Relaxation rate of a birth–death process with division

A count n = 0, 1, 2, … rises by one at rate b(n) = 2 + n (inflow + division) and falls by one at rate d(n) = 4n + 4n/(n² + 1) (decay + substrate-inhibited removal). Bound the generator's gap Δ, with no cut-off on n.

Bounds are rounded outwards (lower ones down, upper ones up), and the constant B in Hardy's inequality is rounded up. Percentages come from the printed bounds.

For any observable f, the differences f(n+1) − f(n) decay under a tridiagonal matrix whose row n is −d(n), a(n) = b(n) + d(n+1), −b(n+1). Constants drop out, so its lowest level is Δ. A positive trial vector with successive ratios v(n) gives Chen's Barta-type bound Δ ≥ inf κ(n), κ = a(n) − d(n)/v(n−1) − b(n+1)v(n).
With v = 1, κ = (3n⁴ + 6n³ + 5n² + 2n + 10)/[(n² + 1)(n² + 2n + 2)], and runs 5, 2.6, 2.6, 233/85, 2.83, 2.88, …. Its least value is at n = 1, so Δ ≥ 13/5.
With v = 5/4, κ = (11n⁵ + 67n⁴ + 139n³ + 109n² + 64n + 170)/[20(n² + 1)(n² + 2n + 2)], and runs 4.25, 2.8, 3.27, 3.88, 4.47, 5.03, …. Its least value is at n = 1, so Δ ≥ 14/5.

From π(n+1)/π(n) = b(n)/d(n+1), the equilibrium π runs 0.675, 0.225, 0.070, 0.021, 0.0063, …, with median 0. Hardy's inequality gives Δ ≥ 1/(4B), where B is the largest product of a tail's probability and the resistance Σ1/(πb) between it and the median. From the unrounded π, the largest is 0.3253 × 0.7411 for n ≥ 1. So Δ ≥ 1/(4 × 0.242) ≥ 1.03.

To force κ ≥ x, take p(n) = b(n+1)v(n) from the pivots p(n) = a(n) − x − b(n)d(n)/p(n−1):
n | b | d | a | p at x = 3.64, rounded down | at 3.65, up
0 | 2 | 0 | 8 | 4.36 | 4.35
1 | 3 | 6 | 12.6 | 4.831 | 4.813
2 | 4 | 9.6 | 17.2 | 5.611 | 5.572
3 | 5 | 13.2 | 373/17 | 6.538 | 6.447
4 | 6 | 288/17 | 348/13 | 7.582 | 7.353
5 | 7 | 270/13 | 1171/37 | 8.833 | 8.227
6 | 8 | 912/37 | 36.56 | 10.59 | 8.942
7 | 9 | 28.56 | 2697/65 | 13.58 | 9.098
8 | 10 | 2112/65 | 1904/41 | – | 7.076
9 | 11 | 1494/41 | 5191/101 | – | −8.9
As p(7) ≥ (4/3)b(8), continue with v = 4/3. Then κ(8 + j) − 3.64 ≥ (50j⁵ + 1977j⁴ + 31243j³ + 246245j² + 965864j + 1504310)/[75(j² + 18j + 82)(j² + 16j + 65)] ≥ 0, so Δ ≥ 3.64. The pivot −8.9 shows that a finite block has a level at or below 3.65, so Δ ≤ 3.65.

The same two tests, with x optimized:
pivots kept | tail v | Δ ≥ | Δ ≤ | width over the best upper bound | seconds
2 | 4/3 | 3.33 | 5.48 | 59% | 0.2
4 | 11/10 | 3.633 | 4.03 | 11% | 0.2
6 | 11/10 | 3.6408 | 3.720 | 2.2% | 0.2
8 | 21/20 | 3.64719 | 3.659 | 0.32% | 0.2
10 | 21/20 | 3.64745 | 3.6490 | 0.042% | 0.2
12 | 21/20 | 3.64750 | 3.64769 | 0.0052% | 0.2
14 | 51/50 | 3.64751 | 3.64754 | <0.001% | 0.2

So 3.64751 ≤ Δ ≤ 3.64754, a width of under 0.001% of the upper bound. Hardy reaches 28% of that bound, and v = 5/4 reaches 77%. The test function n has ⟨b⟩/Var n ≈ 2.468/0.6540, about 1.03 times that bound (uncertified).